Weighted cluster bounds for the infinite-U Hubbard model on a two-dimensional net with triangles, 7-rings and five sites per cell at n = 7/10

Spin-½ electrons move on an infinite two-dimensional lattice with sites A, B, C, D and E in each cell, and the operators c are projected so that no site is doubly occupied. Each cell's bonds, with the far end's cell offset in brackets, are of four types:
  α: A–D, A–E, C–D, C–E
  β: B–D, B–E
  γ: D–E
  δ: B–D(1,0), E–B(1,1)
Coordination numbers are 2 for A and C, 4 for B, and 5 for D and E.

  H = −Σ_bonds t T_ij,

with T_ij = Σ_σ (c†_iσ c_jσ + h.c.) and n_i = n_i↑ + n_i↓. Here t = −1. There are n = 7/10 electrons per site, or 7/2 per cell, and e is the ground-state energy per site. How well do clusters of 2 to 10 sites bound e from below?

Bounds are rounded outwards (lower ones down, upper ones up), and levels are rounded down unless marked “about”. Unless stated otherwise, gaps and percentages come from the printed numbers.

Single bonds. Sharing each site's terms equally among its bonds writes H − μ Σ n_i, with μ = 3.2, as a sum of two-site operators h.
  α, 4 per cell (1 = A, 2 = D): h = T_12 − 1.6 n_1 − 0.64 n_2. With N = 0 to 2 electrons the lowest levels are 0, −1.12 − 0.04√769 ≥ −2.2293 and −2.24.
  β, 2 per cell (1 = B, 2 = D): h = T_12 − 0.8 n_1 − 0.64 n_2. The levels are 0, −0.72 − 0.04√629 ≥ −1.7232 and −1.44.
  γ, 1 per cell (1 = D, 2 = E): h = T_12 − 0.64(n_1 + n_2). The levels are 0, −1.64 and −1.28.
  δ, 2 per cell (1 = B, 2 = D): the same h as β.
A cell has ⟨Σ n_i⟩ = 3.5, so e ≥ [4 × (−2.24) + 2 × (−1.7232) − 1.64 + 2 × (−1.7232) + 3.2 × 3.5]/5 ≥ −1.2586.

Upper bounds come from trial states. Uncorrelated sites, filled at random, have energy 0. A Fermi sea with one fixed spin direction on each site (a net spin of 0.35 per site) gives e ≤ −0.7062. Separate strips holding 17/18 of the bonds, in matrix-product states of bond dimension 50, give e ≤ −0.6856. A gap is the distance from a lower bound to −0.7062, relative to the energy 0.7062 gained over the uncorrelated sites.

Anderson's clusters. Averaging a ground state over the lattice's symmetries keeps its energy and gives equivalent terms equal means. The equivalent sites are A ~ C and D ~ E. So if a cluster operator h has the same total coefficient, for each type of term, as one cell of H − μ Σ n_i, then 5e − 3.5μ = ⟨h⟩, which is at least the lowest level λ of h over all sectors of particle number and Sᶻ. Each bound has its own best μ, and a cluster's means refer to a mixture of the lowest states of h with the right density. Several clusters (I, II, …) may share h, and then their λ add. In equal sharing, each of them counts once for every symmetric copy that it has per cell. The table gives the lower bound on e when each total is shared equally, and when the shares are optimized. Sites are named by position, so B10 is site B of cell (1,0).
row | sites | shape | bonds | largest sector | equal weights | optimized | gap | seconds
(a) | A00 D00 E00; B00 E00 D10 | triangle; path | 2α 1γ; 1β 1δ | 6 | −1.1669 | −1.1333 | 60% | <0.1
(b) | A00 B00 D00 E00; A00 D00 E00 B11 | two triangles; triangle, one dangling site | 2α 2β 1γ; 2α 1γ 1δ | 12 | −1.0064 | −0.9687 | 37% | 0.1
(c) | A00 B00 D00 E00 B11 | two triangles, one dangling site | 2α 2β 1γ 1δ | 30 | −0.8962 | −0.8747 | 24% | <0.1
(d) | A00 B00 C00 D00 E00 B11 | three triangles, one dangling site | 4α 2β 1γ 1δ | 90 | −0.8355 | −0.7926 | 12% | 0.1
(e) | B00 A10 B10 C10 D10 E10 B21 | three triangles, two dangling sites | 4α 2β 1γ 2δ | 210 | −0.7724 | −0.7669 | 8.6% | 0.2
(f) | A00 B00 C00 D00 E00 A10 D10 E10 | four triangles | 6α 2β 2γ 1δ | 560 | −0.8812 | −0.8487 | 20% | 0.4
(g) | B00 A10 B10 C10 D10 E10 D20 B21 | three triangles, three dangling sites | 4α 2β 1γ 3δ | 560 | −0.7755 | −0.7597 | 7.6% | 0.5
(h) | A00 B00 C00 D00 E00 A10 C10 D10 E10 | five triangles | 8α 2β 2γ 1δ | 1680 | −0.8547 | −0.8190 | 16% | 0.9
(i) | E00 B01 A11 B11 C11 D11 E11 D21 B22 | three triangles, four dangling sites | 4α 2β 1γ 4δ | 1680 | −0.7779 | −0.7560 | 7.1% | 1
(j) | A00 B00 C00 D00 E00 A10 B10 C10 D10 E10 | six triangles | 8α 4β 2γ 1δ | 4200 | −0.8818 | −0.7744 | 9.7% | 4
(k) | B00 A10 B10 C10 D10 E10 B21 D21 E21 D31 | four triangles, two dangling sites | 4α 4β 2γ 3δ | 4200 | −0.8380 | −0.7475 | 5.8% | 6
With equal weights (f), (g), (h), (i), (j) and (k) each lose to some smaller cluster. Optimized, (e) with 7 sites beats every equal-weight row. At equal size, optimized (g) beats (f), (i) beats (h) and (k) beats (j) despite having fewer bonds.

Number the sites as listed, from 1. Row (a) has bonds α 12 13, γ 23 in I and β 12, δ 13 in II. Its optimized weights, at μ = 2.56, round to
  h on I = 4(T_12 + T_13)/2 + T_23 − 5.12 n_1 − 5.12(n_2 + n_3)/2.
  h on II = 2 T_12 + 2 T_13 − 2.56 n_1.
With 0, 1, 2, … electrons the lowest levels are about 0.00, −6.68, −10.242, −10.240 on I; 0.00, −4.385, −4.385, −2.56 on II. The proved minima give e ≥ [−10.2420 − 4.3846 + 2.56 × 3.5]/5 ≥ −1.1334. Keeping more decimals of the minima gives −1.1333.

Row (c) has bonds α 13 14, β 23 24, γ 34, δ 45. Its optimized weights, at μ = 1, round to
  h = 1.55 T_13 + 2.45 T_14 + 0.71 T_23 + 1.29 T_24 + T_34 + 2 T_45 − 2 n_1 − 0.1 n_2 − 0.9 n_5 − 0.27 n_3 − 1.73 n_4.
The levels are about 0.00, −5.05, −7.30, −7.872, −7.875, −5.00. The proved minimum gives e ≥ [−7.8748 + 1 × 3.5]/5 ≥ −0.8750. A separate certificate, not shown, has less rounded coefficients, and its own minimum over all particle numbers gives −0.8747.

Row (d) has bonds α 14 15 34 35, β 24 25, γ 45, δ 56. Its optimized weights, at μ = 0.88, round to
  h = 1.36(T_14 + T_34)/2 + 2.64(T_15 + T_35)/2 + 0.63 T_24 + 1.37 T_25 + T_45 + 2 T_56 − 1.76(n_1 + n_3)/2 − 0.04 n_2 − 0.84 n_6 − 0.15 n_4 − 1.61 n_5.
The levels are about 0.00, −4.27, −5.92, −6.83, −7.043, −7.040, −4.40. The proved minimum gives e ≥ [−7.0430 + 0.88 × 3.5]/5 = −0.7926.

Row (i) has bonds α 36 37 56 57, β 46 47, γ 67, δ 14 26 48 79. In its certificate, at μ = 0.69, h is the sum over rows of the coefficient times the average of the operators.
operators | equal share | mean at equal shares (uncertified) | optimized coefficient, rounded
T_ij on δ bonds, total 2:
  T_14, T_48 | 1/2 | −0.61 | 0.34
  T_26, T_79 | 1/2 | −0.49 | 1.66
n_i on B, total −0.69:
  n_2, n_9 | 2/3 | 0.60 | −0.71
  n_4 | 1/3 | 0.50 | 0.02
n_i on D and E, total −1.38:
  n_1, n_8 | 1/2 | 0.76 | 0
  n_6, n_7 | 1/2 | 0.60 | −1.38
The terms that leave no choice add 4(T_36 + T_37 + T_56 + T_57)/4 + 2(T_46 + T_47)/2 + T_67 − 1.38(n_3 + n_5)/2.
The levels are about 0.00, −2.71, −4.82, −5.69, −6.01, −6.196, −6.195, −6.160, −6.02, −3.45. The proved minimum gives e ≥ [−6.1957 + 0.69 × 3.5]/5 ≥ −0.7562. A separate certificate with less rounded coefficients gives −0.7560. Equal weights let ⟨n_1⟩ exceed ⟨n_6⟩ by 0.16, and the optimum brings both to about 0.61.

Reweighting (i) gains 0.0219, or 31% of its gap at equal weights. By the unrounded bounds of separate runs, reweighting only n_i gives 38% of that gain and only T_ij gives 18%.

The gap 0.0498 of (i) splits among the terms of H by the difference of their uncertified means:
term | coefficient per site | mean in the bound | in the best trial state | part of the gap
T_ij on α bonds | 0.8 | −0.3812 | −0.4028 | −0.017
T_ij on β bonds | 0.4 | −0.3872 | −0.3070 | 0.032
T_ij on γ bonds | 0.2 | −0.3443 | −0.4434 | −0.020
T_ij on δ bonds | 0.4 | −0.5680 | −0.4312 | 0.055

Result: −0.7475 ≤ e ≤ −0.7062, a gap of 5.8%. The lower bound comes from row (k), by a separate certificate that is not shown.